Density-matrix conditions for a 10-site piece of the triangular lattice in the extended Hubbard model

The sites, with one orbital each, lie on a triangular grid:

     1   2   3
   4       5   6   7
 8   9          10

The 13 nearest-neighbour bonds are 1–2–3, 5–6–7, 8–9, 1–4, 2–5, 3–5, 3–6, 4–8, 4–9, 6–10 and 7–10. The Hamiltonian is H = −t Σ hᵢⱼ + U Σ nᵢ↑nᵢ↓ + V Σ (nᵢ − 1)(nⱼ − 1), where hᵢⱼ = Σσ (c†ᵢσ cⱼσ + h.c.) hops along a bond. Here t = 1, U = 2 and V = 0.5 on the bonds, so energies are in units of t.

We bound E₀, the lowest energy of this finite lattice model with nine electrons and any spin, by minimizing ⟨H⟩ under conditions that every two-electron density matrix obeys. The dual solutions are verified in interval arithmetic.

Bounds are rounded outwards (lower ones down, upper ones up). Gaps, gains and their percentages come from the printed numbers.

The one-electron levels are −2.896, −2.201, −1.600, −0.548, 0.699, 1 (three times), 1.512 and 2.033, so nine free electrons leave an open shell, with one in the orbital at 0.699. The best determinant found gives E₀ ≤ −10.685 and a Lanczos vector of spin 1/2 over 52,920 determinants gives E₀ ≤ −11.030, a correlation energy of 0.345.

Averaged over spin rotations and the eight permutations of the sites that preserve H, the one- and two-electron density matrices have 932 distinct entries, which fix ⟨H⟩ and are tied by ⟨Σnᵢ⟩ = 9 and ⟨c†c(Σnᵢ − 9)⟩ = 0. Condition D asks for ⟨A†A⟩ ≥ 0 for every combination A of products cc, which gives blocks of 55 singlet and 45 triplet pairs. Alone, it lets all 36 electron pairs take the ground state of two electrons with the one-body terms divided by 8, after the products of charges are expanded. That energy is at least −0.9798 for a singlet and −0.9793 for a triplet, so E₀ ≥ 6.5 + 36×(−0.9798) = −28.7728. This puts 5.28 electrons in one orbital.

Q does the same for c†c†, and G for c†c less a constant, with 100 charge and 100 spin operators. T1 and T2 ask for ⟨A†A + AA†⟩ ≥ 0 with A made of ccc or of c†cc, in which three-electron terms cancel; T2 has 1000 spin-½ and 450 spin-3/2 operators. Symmetry splits the blocks further.

conditions | largest block | seconds | E₀ ≥ | gap/correlation energy
DQ | 31 | 0.7 | −11.771 | 215%
DG | 52 | 1.4 | −11.233 | 59%
DQG | 52 | 1.3 | −11.176 | 42%
DQG + T1 | 133 | 4.4 | −11.095 | 19%
DQG + T2 terms within a bond | 52 | 1.5 | −11.176 | 42%
DQG + T2 terms on any two sites | 142 | 2.3 | −11.163 | 39%
DQG + T1 + T2 | 406 | 53 | −11.057 | 7.8%
DQG at Sᶻ = ½, without the spin average | 103 | 12 | −11.102 | 21%

The optima found violate the missing conditions by these lowest eigenvalues, for A with a unit vector of coefficients over distinct products of spin orbitals.

optimum | Q (singlet, triplet) | G (charge, spin) | T1 (spin ½, 3/2) | T2 (spin ½, 3/2)
D | −3.5, −3.5 | −15, −18 | −3.5, −3.5 | −18, −18
DQ | imposed | −0.27, −0.090 | −0.11, −0.063 | −0.32, −0.13
DG | −0.028, −0.0055 | imposed | −0.028, −0.015 | −0.041, −0.015
DQG | imposed | imposed | −0.012, −0.013 | −0.016, −0.013
DQG + T1 | imposed | imposed | imposed | −0.0084, −0.0049

A most violated T2 operator at the DQG optimum has 0.4%, 56.5% and 43.1% of its weight on one, two and three sites. Of the 0.119 that T1 and T2 gain together, T1 alone brings 68% and T2 within bonds 0%. Taking one block out of DQG lowers its unrounded bound by 0.388 for G's charge block, 0.139 for G's spin block, 0.091 for D's singlets, 0.043 for Q's singlets, 0.005 for D's triplets and 0.003 for Q's triplets. Some of the uncertified optimal moments compare with the symmetry-averaged trial state's as follows.

moment | DQ | DQG | all five | trial state
⟨n₁⟩ | 1.085 | 1.123 | 1.123 | 1.125
⟨n₂⟩ | 1.000 | 1.047 | 1.071 | 1.077
⟨n₃⟩ | 0.862 | 0.766 | 0.742 | 0.736
⟨n₄⟩ | 0.928 | 0.960 | 0.981 | 0.987
⟨n₆⟩ | 0.912 | 0.942 | 0.949 | 0.946
⟨n₁↑n₁↓⟩ | 0.196 | 0.255 | 0.267 | 0.270
⟨n₂↑n₂↓⟩ | 0.143 | 0.190 | 0.219 | 0.225
⟨n₃↑n₃↓⟩ | 0.076 | 0.092 | 0.098 | 0.100
⟨n₄↑n₄↓⟩ | 0.115 | 0.151 | 0.182 | 0.189
⟨n₆↑n₆↓⟩ | 0.112 | 0.152 | 0.181 | 0.186
⟨h₁₂⟩ | 1.171 | 1.185 | 1.172 | 1.166
⟨h₁₄⟩ | 1.192 | 1.245 | 1.290 | 1.303
⟨h₂₃⟩ | 0.732 | 0.716 | 0.712 | 0.707
⟨h₃₅⟩ | 1.076 | 1.369 | 1.420 | 1.437
⟨h₃₆⟩ | 0.830 | 0.831 | 0.851 | 0.859
⟨S₁·S₂⟩ | −0.290 | −0.212 | −0.187 | −0.182
⟨S₁·S₄⟩ | −0.295 | −0.231 | −0.224 | −0.223
⟨S₂·S₃⟩ | −0.113 | −0.075 | −0.060 | −0.056
⟨S₃·S₅⟩ | −0.250 | −0.252 | −0.249 | −0.248
natural occupation 4 | 1.863 | 1.939 | 1.943 | 1.948
natural occupation 5 | 0.684 | 0.868 | 0.958 | 0.986
natural occupation 6 | 0.324 | 0.082 | 0.046 | 0.041

As the electron number N varies, the first three rungs give these lower bounds.

N | best determinant | trial spin | E₀ ≤ | DQ | DG | DQG | last gap/correlation energy
5 | −9.849 | 1/2 | −9.993 | −10.230 | −10.037 | −10.023 | 21%
6 | −11.542 | 0 | −11.756 | −12.088 | −11.779 | −11.775 | 8.9%
7 | −12.054 | 1/2 | −12.282 | −12.772 | −12.358 | −12.343 | 27%
8 | −11.983 | 0 | −12.291 | −12.852 | −12.371 | −12.346 | 18%
9 | −10.685 | 1/2 | −11.030 | −11.771 | −11.233 | −11.176 | 42%
10 | −8.989 | 0 | −9.385 | −10.468 | −9.680 | −9.560 | 44%
11 | −7.138 | 1/2 | −7.400 | −8.784 | −7.858 | −7.670 | 103%